A lower bound worked in full for H₂CSiCH₂, (4e, 4o)

The model geometry is D2d, with these bond lengths in Å: each Si–C 1.70; C1–H1, C1–H2, C2–H3, C2–H4 1.09. Angles: C1–Si–C2 180°, H1–C1–Si 121°. Dihedral: H1–C1–C2–H3 −90°. H is the Coulomb Hamiltonian of 4 electrons in the 4 natural orbitals of a ¹A₁ CASSCF/cc-pVDZ solution, with 13 inner orbitals (9 a₁, 2 b₁, 2 b₂) kept full.

Orbitals (C2v labels; main atomic weights):
1 (b₁): π(Si–C1); C1 2p 61%, Si 3p 37%
2 (b₂): π(Si–C2); C2 2p 61%, Si 3p 37%
3 (b₁): π*(Si–C1); Si 3p 57%, C1 2p 39%
4 (b₂): π*(Si–C2); Si 3p 57%, C2 2p 39%

With E_pq = Σ_σ a†_pσ a_qσ, and leaving out the constant energy of the nuclei and inner orbitals, H = Σ h_pq E_pq + ½ Σ (pq|rs)(E_pq E_rs − δ_qr E_ps). The integrals below, rounded to whole millihartrees (mEh), define this finite model, whose lower bounds say nothing about the continuum. Those not related to them by permutation symmetry are zero.
h₁₁ = −1145, h₂₂ = −1145, h₃₃ = −921, h₄₄ = −921, h₁₃ = −6, h₂₄ = −6
(11|11) = 399, (22|22) = 399, (33|33) = 388, (44|44) = 388, (11|22) = 211, (11|33) = 381, (11|44) = 236, (22|33) = 236, (22|44) = 381, (33|44) = 256
(12|12) = 3, (13|13) = 110, (14|14) = 5, (23|23) = 5, (24|24) = 110, (34|34) = 8
(11|13) = −72, (11|24) = 42, (12|14) = 3, (12|23) = 3, (12|34) = 4, (13|22) = 42, (13|24) = 1, (13|33) = −59, (13|44) = 38, (14|23) = 4, (14|34) = 6, (22|24) = −72, (23|34) = 6, (24|33) = 38, (24|44) = −59

Enclose its lowest singlet energy E by a trial state and a certificate short enough to check.

Energy bounds are rounded outwards (lower ones down, upper ones up), and floors on eigenvalues and the certificate's constant are rounded down. Gaps come from the printed energies.

The determinant Φ with occupations |2200⟩ has E₀ = 2h₁₁ + 2h₂₂ + (11|11) + (22|22) + 4(11|22) − 2(12|12) = −2944. These orthogonal functions have its spin:
E₃₁²Φ/2, with coupling to Φ (13|13) = 110, lies −2h₁₁ + 2h₃₃ − (11|11) + (33|33) − 4(11|22) + 4(22|33) + 2(12|12) − 2(23|23) = 533 above it
E₄₂²Φ/2, with coupling to Φ (24|24) = 110, lies −2h₂₂ + 2h₄₄ − (22|22) + (44|44) − 4(11|22) + 4(11|44) + 2(12|12) − 2(14|14) = 533 above it
E₃₁²E₄₂²Φ/4, with coupling to Φ 0
On Φ and these, H − E₀ has the lower triangle [0; 110, 533; 110, 0, 533; 0, 110, 110, 1044]. The coefficients 1, −0.2, −0.2, 0.04 give E ≤ −2944 − 47.2096/1.0816 ≤ −2987.64. Full CI, which is numerically exact, gives E ≤ −2987.951, so the correlation energy E₀ − E is 43.951 mEh.

On 4 electrons, H is a sum over pairs of K = (h + h′)/3 + v, where h and h′ act on the pair's two electrons and v is their repulsion. A singlet has on average 3 singlet and 3 triplet pairs. Each costs at least K's lowest eigenvalue for its spin (the D condition). The normalized pair 11 has 2×(−1145)/3 + 399 = −364.3, and 12 has (−1145 − 1145)/3 + 211 ± 3. Here are K's blocks, as rounded lower triangles, each with a floor on its eigenvalues that was proved by exact elimination.
Singlet 11, 13, 22, 24, 33, 44: [−364.3; −104.7, −197.7; 3.0, 4.2, −364.3; 4.2, 8.0, −104.7, −197.7; 110.0, −86.3, 5.0, 8.5, −226.0; 5.0, 8.5, 110.0, −86.3, 8.0, −226.0] ≥ −440.1
Singlet 12, 14, 23, 34: [−549.3; 43.0, −447.7; 43.0, 5.0, −447.7; 5.0, 42.0, 42.0, −350.0] ≥ −578.8
Triplet 12, 14, 23, 34: [−555.3; 37.0, −457.7; −37.0, 3.0, −457.7; −3.0, 30.0, −30.0, −366.0] ≥ −580.6
Triplet 13: at least −417.7
Triplet 24: at least −417.7
So E ≥ −3×578.8 − 3×580.6 = −3478.2, a gap of 1115% of the correlation energy.

Holes give the Q condition. The full shell has the Fock elements F₁₁ = −1145 + 399 + 2×211 − 3 + 2×381 − 110 + 2×236 − 5 = 792, F₂₂ = −1145 + 399 + 2×211 − 3 + 2×236 − 5 + 2×381 − 110 = 792, F₃₃ = −921 + 388 + 2×381 − 110 + 2×236 − 5 + 2×256 − 8 = 1090, F₄₄ = −921 + 388 + 2×236 − 5 + 2×381 − 110 + 2×256 − 8 = 1090, F₁₃ = 14 and F₂₄ = 14, and the energy tr(h + F) = −368. Its 4 holes have −F for h and the same repulsion, and form 3 singlet and 3 triplet pairs.
Singlet 11, 13, 22, 24, 33, 44: [−129.0; −108.4, −136.3; 3.0, 4.2, −129.0; 4.2, 8.0, −108.4, −136.3; 110.0, −90.0, 5.0, 8.5, −338.7; 5.0, 8.5, 110.0, −90.0, 8.0, −338.7] ≥ −401.8
Singlet 12, 14, 23, 34: [−314.0; 40.3, −386.3; 40.3, 5.0, −386.3; 5.0, 39.3, 39.3, −462.7] ≥ −493.8
Triplet 12, 14, 23, 34: [−320.0; 34.3, −396.3; −34.3, 3.0, −396.3; −3.0, 27.3, −27.3, −478.7] ≥ −497.2
Triplet 13: at least −356.4
Triplet 24: at least −356.4
So E ≥ −368 − 3×493.8 − 3×497.2 = −3341.0, a gap of 803%.

Subtracting squares first does better. Let γ_pq = ⟨E_pq⟩ and Γ_pq,rs = Σ_στ ⟨a†_pσ a†_qτ a_sτ a_rσ⟩ = Γ_qp,sr = Γ_rs,pq in a real state, so that ⟨H⟩ = Σ h_pq γ_pq + ½ Σ (pr|qs) Γ_pq,rs. ‖B‖² is ⟨B†B⟩ summed over any spin components, P†_pq = a†_p↑a†_q↓ + a†_q↑a†_p↓ (one term if p = q), and σ_pq = a†_p σ a_q with Pauli's matrices.
s₁ = ‖P†₁₁ − 0.52P†₁₃ + 0.21P†₃₃‖² = 1.5849 − 1.2704γ₁₁ − 0.3145γ₃₃ + 1.2584γ₁₃ + 0.5Γ₁₁,₁₁ + 0.2704Γ₁₃,₁₃ + 0.2704Γ₁₃,₃₁ + 0.02205Γ₃₃,₃₃ − 1.04Γ₁₁,₁₃ + 0.21Γ₁₁,₃₃ − 0.2184Γ₁₃,₃₃
s₂ = ‖P†₂₂ − 0.52P†₂₄ + 0.21P†₄₄‖² = 1.5849 − 1.2704γ₂₂ − 0.3145γ₄₄ + 1.2584γ₂₄ + 0.5Γ₂₂,₂₂ + 0.2704Γ₂₄,₂₄ + 0.2704Γ₂₄,₄₂ + 0.02205Γ₄₄,₄₄ − 1.04Γ₂₂,₂₄ + 0.21Γ₂₂,₄₄ − 0.2184Γ₂₄,₄₄
s₃ = ‖σ₁₃ + σ₂₄ − 0.23σ₃₁ − 0.23σ₄₂‖² = 0.1587γ₁₁ + 0.1587γ₂₂ + 3γ₃₃ + 3γ₄₄ − 2.1058Γ₁₃,₁₃ − 1.0529Γ₁₃,₃₁ − 2.1058Γ₂₄,₂₄ − 1.0529Γ₂₄,₄₂ + 1.38Γ₁₁,₃₃ + 0.92Γ₁₂,₃₄ + 1.84Γ₁₂,₄₃ − 4.2116Γ₁₄,₂₃ − 2.1058Γ₁₄,₃₂ + 1.38Γ₂₂,₄₄
s₄ = ‖σ₁₃ − σ₂₄ + 0.18σ₄₂ − 0.18σ₃₁‖² = 0.0972γ₁₁ + 0.0972γ₂₂ + 3γ₃₃ + 3γ₄₄ − 2.0648Γ₁₃,₁₃ − 1.0324Γ₁₃,₃₁ − 2.0648Γ₂₄,₂₄ − 1.0324Γ₂₄,₄₂ + 1.08Γ₁₁,₃₃ − 0.72Γ₁₂,₃₄ − 1.44Γ₁₂,₄₃ + 4.1296Γ₁₄,₂₃ + 2.0648Γ₁₄,₃₂ + 1.08Γ₂₂,₄₄
s₅ = ‖P†₁₁ + P†₂₂‖² = 2 − γ₁₁ − γ₂₂ + 0.5Γ₁₁,₁₁ + 0.5Γ₂₂,₂₂ + Γ₁₁,₂₂
s₆ = ‖E₁₃ − E₂₄ + 0.2E₃₁ − 0.2E₄₂‖² = 0.04γ₁₁ + 0.04γ₂₂ + γ₃₃ + γ₄₄ + 1.04Γ₁₃,₃₁ + 1.04Γ₂₄,₄₂ + 0.4Γ₁₁,₃₃ − 0.8Γ₁₂,₃₄ − 2.08Γ₁₄,₃₂ + 0.4Γ₂₂,₄₄
s₇ = ‖P†₁₂ + 0.65P†₁₄ + 0.65P†₂₃‖² = 3.69 − 1.4225γ₁₁ − 1.4225γ₂₂ − 0.4225γ₃₃ − 0.4225γ₄₄ − 1.3γ₁₃ − 1.3γ₂₄ + Γ₁₂,₁₂ + Γ₁₂,₂₁ + 0.4225Γ₁₄,₁₄ + 0.4225Γ₁₄,₄₁ + 0.4225Γ₂₃,₂₃ + 0.4225Γ₂₃,₃₂ + 1.3Γ₁₂,₁₄ + 1.3Γ₁₂,₂₃ + 1.3Γ₁₂,₃₂ + 1.3Γ₁₂,₄₁ + 0.845Γ₁₄,₂₃ + 0.845Γ₁₄,₃₂
s₈ = ‖σ₃₃ − 0.59σ₂₄ + 0.12σ₄₂‖² = 0.0432γ₂₂ + 3γ₃₃ + 1.0443γ₄₄ − 0.725Γ₂₄,₂₄ − 0.3625Γ₂₄,₄₂ − 3Γ₃₃,₃₃ + 0.4248Γ₂₂,₄₄ + 1.88Γ₂₃,₃₄ + 0.94Γ₂₃,₄₃
s₉ = ‖σ₄₄ − 0.59σ₁₃ + 0.12σ₃₁‖² = 0.0432γ₁₁ + 1.0443γ₃₃ + 3γ₄₄ − 0.725Γ₁₃,₁₃ − 0.3625Γ₁₃,₃₁ − 3Γ₄₄,₄₄ + 0.4248Γ₁₁,₃₃ + 0.94Γ₁₄,₃₄ + 1.88Γ₁₄,₄₃

In ⟨H⟩ − 182.8s₁ − 182.4s₂ − 7s₃ − 3s₄ − 1.2s₅ − 2s₆ − 5s₇ − 15.3s₈ − 15s₉, these coefficients change:
constant: −1.5849×182.8 − 1.5849×182.4 − 2×1.2 − 3.69×5 ≥ −599.66
γ₁₁: −1145 + 1.2704×182.8 − 0.1587×7 − 0.0972×3 + 1.2 − 0.04×2 + 1.4225×5 − 0.0432×15 ≈ −906.59
γ₂₂: −1145 + 1.2704×182.4 − 0.1587×7 − 0.0972×3 + 1.2 − 0.04×2 + 1.4225×5 − 0.0432×15.3 = −907.11
γ₃₃: −921 + 0.3145×182.8 − 3×7 − 3×3 − 2 + 0.4225×5 − 3×15.3 − 1.0443×15 ≈ −954.96
γ₄₄: −921 + 0.3145×182.4 − 3×7 − 3×3 − 2 + 0.4225×5 − 1.0443×15.3 − 3×15 ≈ −954.5
γ₁₃: −12 − 1.2584×182.8 + 1.3×5 ≈ −235.54
γ₂₄: −12 − 1.2584×182.4 + 1.3×5 ≈ −235.03
Γ₁₁,₁₁: 199.5 − 0.5×182.8 − 0.5×1.2 = 107.5
Γ₁₂,₁₂: 211 − 5 = 206
Γ₁₂,₂₁: 3 − 5 = −2
Γ₁₃,₁₃: 381 − 0.2704×182.8 + 2.1058×7 + 2.0648×3 + 0.725×15 ≈ 363.38
Γ₁₃,₃₁: 110 − 0.2704×182.8 + 1.0529×7 + 1.0324×3 − 1.04×2 + 0.3625×15 ≈ 74.4
Γ₁₄,₁₄: 236 − 0.4225×5 ≈ 233.89
Γ₁₄,₄₁: 5 − 0.4225×5 ≈ 2.89
Γ₂₂,₂₂: 199.5 − 0.5×182.4 − 0.5×1.2 = 107.7
Γ₂₃,₂₃: 236 − 0.4225×5 ≈ 233.89
Γ₂₃,₃₂: 5 − 0.4225×5 ≈ 2.89
Γ₂₄,₂₄: 381 − 0.2704×182.4 + 2.1058×7 + 2.0648×3 + 0.725×15.3 ≈ 363.71
Γ₂₄,₄₂: 110 − 0.2704×182.4 + 1.0529×7 + 1.0324×3 − 1.04×2 + 0.3625×15.3 ≈ 74.61
Γ₃₃,₃₃: 194 − 0.02205×182.8 + 3×15.3 ≈ 235.87
Γ₄₄,₄₄: 194 − 0.02205×182.4 + 3×15 ≈ 234.98
Γ₁₁,₁₃: −144 + 1.04×182.8 ≈ 46.11
Γ₁₁,₂₂: 3 − 1.2 = 1.8
Γ₁₁,₃₃: 110 − 0.21×182.8 − 1.38×7 − 1.08×3 − 0.4×2 − 0.4248×15 = 51.54
Γ₁₂,₁₄: 84 − 1.3×5 = 77.5
Γ₁₂,₂₃: 6 − 1.3×5 = −0.5
Γ₁₂,₃₂: 84 − 1.3×5 = 77.5
Γ₁₂,₃₄: 2 − 0.92×7 + 0.72×3 + 0.8×2 = −0.68
Γ₁₂,₄₁: 6 − 1.3×5 = −0.5
Γ₁₂,₄₃: 8 − 1.84×7 + 1.44×3 = −0.56
Γ₁₃,₃₃: −118 + 0.2184×182.8 ≈ −78.08
Γ₁₄,₂₃: 8 + 4.2116×7 − 4.1296×3 − 0.845×5 ≈ 20.87
Γ₁₄,₃₂: 2 + 2.1058×7 − 2.0648×3 + 2.08×2 − 0.845×5 ≈ 10.48
Γ₁₄,₃₄: 76 − 0.94×15 = 61.9
Γ₁₄,₄₃: 12 − 1.88×15 = −16.2
Γ₂₂,₂₄: −144 + 1.04×182.4 ≈ 45.7
Γ₂₂,₄₄: 110 − 0.21×182.4 − 1.38×7 − 1.08×3 − 0.4×2 − 0.4248×15.3 ≈ 51.5
Γ₂₃,₃₄: 12 − 1.88×15.3 ≈ −16.76
Γ₂₃,₄₃: 76 − 0.94×15.3 ≈ 61.62
Γ₂₄,₄₄: −118 + 0.2184×182.4 ≈ −78.16
Sharing each, unrounded, among its equal moments gives new integrals, and a new K.
Singlet 11, 13, 22, 24, 33, 44: [−389.39; −22.91, −182.74; 1.80, 4.24, −389.34; 4.24, 8.00, −23.09, −182.22; 51.54, −110.72, 5.00, 8.49, −164.90; 5.00, 8.49, 51.50, −110.67, 8.00, −166.38] ≥ −400.84
Singlet 12, 14, 23, 34: [−400.57; −0.67, −383.59; −0.76, 15.67, −383.92; −0.62, −16.41, −16.75, −372.49] ≥ −400.77
Triplet 12, 14, 23, 34: [−396.57; −0.17, −389.36; 0.26, 5.19, −389.69; −0.06, −0.21, −0.02, −388.49] ≥ −396.62
Triplet 13: at least −331.54
Triplet 24: at least −331.45
So E ≥ −599.66 − 3×400.84 − 3×396.62 = −2992.04, a gap of 9.3%, and with the short trial state −2992.04 ≤ E ≤ −2987.64.

What each square buys, with the weights optimized afresh each time:
square | E ≥ with those up to it | E ≥ with all but it
s₁ | −3196 | −3157.1
s₂ | −3017.6 | −3157.1
s₃ | −3008.6 | −2994.3
s₄ | −2998.1 | −2991.6
s₅ | −2996.2 | −2993.4
s₆ | −2994.0 | −2991.7
s₇ | −2992.6 | −2993.7
s₈ | −2992.5 | −2992.5
s₉ | −2991.0 | −2992.5

A semidefinite program over all squares of aa, a†a† and a†a (DQG) certifies −2988.761 (a gap of 1.8%, in 0.05 s). Adding T1 and T2′, the sums of two squares of cubic operators whose three-electron terms cancel, gives −2987.958 (a gap of 0.016%, in 0.1 s).